Casimir bounds for spins 3/2 on an 8-site fragment of the honeycomb lattice

All 8 sites have spin s = 3/2. H = Σ J Sᵢ·Sⱼ over 7 bonds:
J = 1 on 1–2, 2–3, 3–5, 4–5, 5–6, 6–8, 7–8
Bound E₀, the lowest of its 65,536 energies, by splitting H into solvable pieces.

Bounds are rounded outwards (lower ones down, upper ones up). Gaps, the slack and its shares come from the printed numbers.

If H is a sum of pieces, E₀ is at least the sum of their lowest eigenvalues. S(A) sums the spins on the sites A, so S(A)² = Σ s(s+1) + 2Σ Sᵢ·Sⱼ. Two such spins of sizes a and b, coupled to c (written a ⊗ b → c), have S(A)·S(B) = [c(c+1) − a(a+1) − b(b+1)]/2. Images are under (1 7)(2 8)(3 6).

Minimizing each bond, E₀ ≥ −7×(3/2)×(3/2 + 1) = −26.25. That would need S₅·S(3,4,6) = −3×3.75 = −11.25, below its minimum −8.25.

A star is a site with some of its neighbours. A linear program shares the couplings among stars:
  S₅·S(3,4,6) ≥ −(3/2)×(9/2 + 1) = −8.25
  S₂·S(1,3) ≥ −(3/2)×(3 + 1) = −6; likewise S₈·S(6,7)
So E₀ ≥ −8.25 − 2×6 = −20.25.

Any state's mean energy bounds E₀ from above. A collinear state with 2, 5, 8 down satisfies every bond and gives −7×2.25 = −15.75. In a coupled state Sᵢ acts as gᵢS(A) (projection theorem), with g = 1 at first. Joining A to B adds the energy K times the product S(A)·S(B), where K = Σ J gᵢgⱼ over the bonds between them:
  Align S(1,3) to 3: g = 1/2.
  Align S(6,7) to 3: g = 1/2.
  S(1,3) with S₂, 3 ⊗ 3/2 → 3/2: product (3.75 − 12 − 3.75)/2 = −6, K = 2×1×(1/2) = 1, energy −6; g scales by (12 − 6)/3.75 = 8/5 and −3/5.
  S(1,2,3) with S₄, 3/2 ⊗ 3/2 → 3: product (12 − 3.75 − 3.75)/2 = 2.25, K = 0, energy 0; g scales by 1/2 and 1/2.
  S(6,7) with S₈, 3 ⊗ 3/2 → 3/2: product (3.75 − 12 − 3.75)/2 = −6, K = 2×1×(1/2) = 1, energy −6; g scales by (12 − 6)/3.75 = 8/5 and −3/5.
  S(1,2,3,4) with S(6,7,8), 3 ⊗ 3/2 → 9/2: product (24.75 − 12 − 3.75)/2 = 4.5, K = 0, energy 0; g scales by (12 + 4.5)/24.75 = 2/3 and 1/3.
  S(1,2,3,4,6,7,8) with S₅, 9/2 ⊗ 3/2 → 3: product (12 − 24.75 − 3.75)/2 = −8.25, K = 2×1×(4/15) + 1×(1/3) = 13/15, energy −7.15.
So E₀ ≤ −2×6 − 7.15 = −19.15, with S = 3.

method | certified E₀ | relative gap to −19.727
7 bonds | ≥ −26.250 | 33%
+ 8 stars | ≥ −20.250 | 2.7%
+ mixtures of S(A)², S(B)², S(A)·S(B) (0.2 s) | ≥ −20.250 | 2.7%
SDP, ⟨O†O⟩ ≥ 0 for O linear in the spins (16 moments, <0.1 s) | ≥ −26.251 | 33%
SDP, O quadratic (230 moments, 0.1 s) | ≥ −19.801 | 0.38%
collinear | ≤ −15.750 | 20%
coupled | ≤ −19.150 | 2.9%
matrix-product state (53 multiplets kept, S = 3, 0.5 s) | ≤ −19.727 | 0

Uncertified ⟨Sᵢ·Sⱼ⟩, averaged over images, in the matrix-product state (coupled state in brackets): −3.12 (−3.00) on 1–2, −2.76 (−3.00) on 2–3, −2.56 (−2.20) on 3–5, −2.84 (−2.75) on 4–5. The last split's slack, −19.727 + 20.25 = 0.523, divides among its pieces by how far their means in that state (from unrounded correlations) exceed their minima:
piece | mean | minimum | share with images
S₅·S(3,4,6) | −7.97 | −8.25 | 54%
S₂·S(1,3) | −5.879 | −6 | 46%